The magnetization curve of the spin-(3/2, ½) Heisenberg ladder with unequal legs

Each cell n ∈ ℤ has spins aₙ and bₙ of lengths 3/2 and ½ (ħ = 1), and

H = H₀ − h Sᶻ_total, with H₀ = Σₙ [aₙ·aₙ₊₁ + 1.5 bₙ·bₙ₊₁ + 0.5 aₙ·bₙ].

Bound M, the ground state's Sᶻ per cell, for h ≥ 0.

Bounds on energies, M and h are rounded outwards (lower ones down, upper ones up). Widths come from the printed bounds.

Let e(h) be the ground-state energy per cell. At h = 4, the translates of

K = 0.5 a₁·a₂ + 0.5 a₂·a₃ + 1.5 b₁·b₂ + 0.5 a₂·b₂ − aᶻ₁ − 2.25 aᶻ₂ − 0.75 aᶻ₃ − 1.5 bᶻ₁ − 2.5 bᶻ₂

add up to H. The lowest sectors of K begin at −5.902 for total Sᶻ = 3/2 (38 states), −6.144 for 5/2 (25), −6.178 for 7/2 (13) and −5.828 for 9/2 (5). So e(4) ≥ −6.178.

Below, L ≤ e comes in the same way from clusters of up to eight spins, with optimized weights. These are separate certificates, which are not printed, and L(4) = −6.064 improves on the bound from K. A matrix-product state with ⟨H₀⟩ ≤ ε and magnetization m (both rounded safely) gives e ≤ U = ε − hm, rounded up. Reversing all spins shows that M ≥ 0 for h > 0. A ground state at h is a trial state at h′, so (h′ − h)M ≤ U(h) − L(h′), and the best h′ on each side gives the last column. A cluster certificate proves M = 2 for h > 6.323.

h | ε | m | U | L | proved M
0 | −3.745 | 0 | −3.745 | −3.939 | within ±0.28
0.5 | −3.7171 | 0.1016 | −3.7679 | −3.946 | 0 to 0.39
1 | −3.616 | 0.2356 | −3.8516 | −4.021 | 0 to 0.53
1.5 | −3.434 | 0.3809 | −4.0053 | −4.157 | 0.05 to 0.67
2 | −3.1657 | 0.534 | −4.2337 | −4.37801 | 0.21 to 0.81
2.5 | −2.8035 | 0.6949 | −4.5407 | −4.666 | 0.38 to 0.98
3 | −2.3372 | 0.8643 | −4.9301 | −5.04 | 0.55 to 1.14
3.5 | −1.7619 | 1.0412 | −5.4061 | −5.512 | 0.74 to 1.29
4 | −1.0979 | 1.2184 | −5.9715 | −6.064 | 0.93 to 1.45
4.5 | −0.3947 | 1.384 | −6.6227 | −6.695 | 1.11 to 1.59
5 | 0.3302 | 1.5367 | −7.3533 | −7.431 | 1.31 to 1.71
5.5 | 1.0931 | 1.682 | −8.1579 | −8.206 | 1.46 to 1.85
6 | 1.9357 | 1.8285 | −9.0353 | −9.081 | 1.65 to 1.93
6.5 | 3 | 2 | −10 | −10 | 2

The trial magnetization rises at every step of this grid until it saturates.

At h = 3, the rows 2 and 4 give (−4.37801 + 4.9301)/1 ≤ M ≤ (−4.9301 + 6.064)/1. That interval depends on the cluster (a run of sites in the order a₁, b₁, a₂, …) as follows. The row a₁…a₃ beats the −6.178 of K on the same cluster, because K has simple weights in place of the optimal ones.

best of up to three clusters of each length, by the sum of both L | L(2) | L(4) | M(3) | width, as a part of saturation | time
a₁…b₂ | −5.032 | −6.398 | 0 to 1.47 | 74% | 0.06 s
a₁…a₃ | −4.659 | −6.142 | 0.27 to 1.22 | 48% | 0.2 s
a₁…b₃ | −4.488 | −6.126 | 0.44 to 1.20 | 38% | 0.5 s
a₁…a₄ | −4.41 | −6.073 | 0.52 to 1.15 | 32% | 1 s
first table (up to 8 spins) | −4.37801 | −6.064 | 0.55 to 1.14 | 30% | 3 s

The rounded table can't prove an exactly flat plateau, but it limits how wide one can be. A state of magnetization M has ⟨H₀⟩ ≥ L + hM for every row of the first table. To be a ground state it must lie at or below every trial energy, which is possible only between the fields listed here for chosen values of M.

M | ⟨H₀⟩ ≥ | lowest h | highest h
0 | −3.939 | 0 | (−3.434 + 3.939)/0.3809 ≤ 1.33
1 | −2.012 | (−2.012 + 2.8035)/(1 − 0.6949) ≥ 2.59 | (−1.0979 + 2.012)/(1.2184 − 1) ≤ 4.19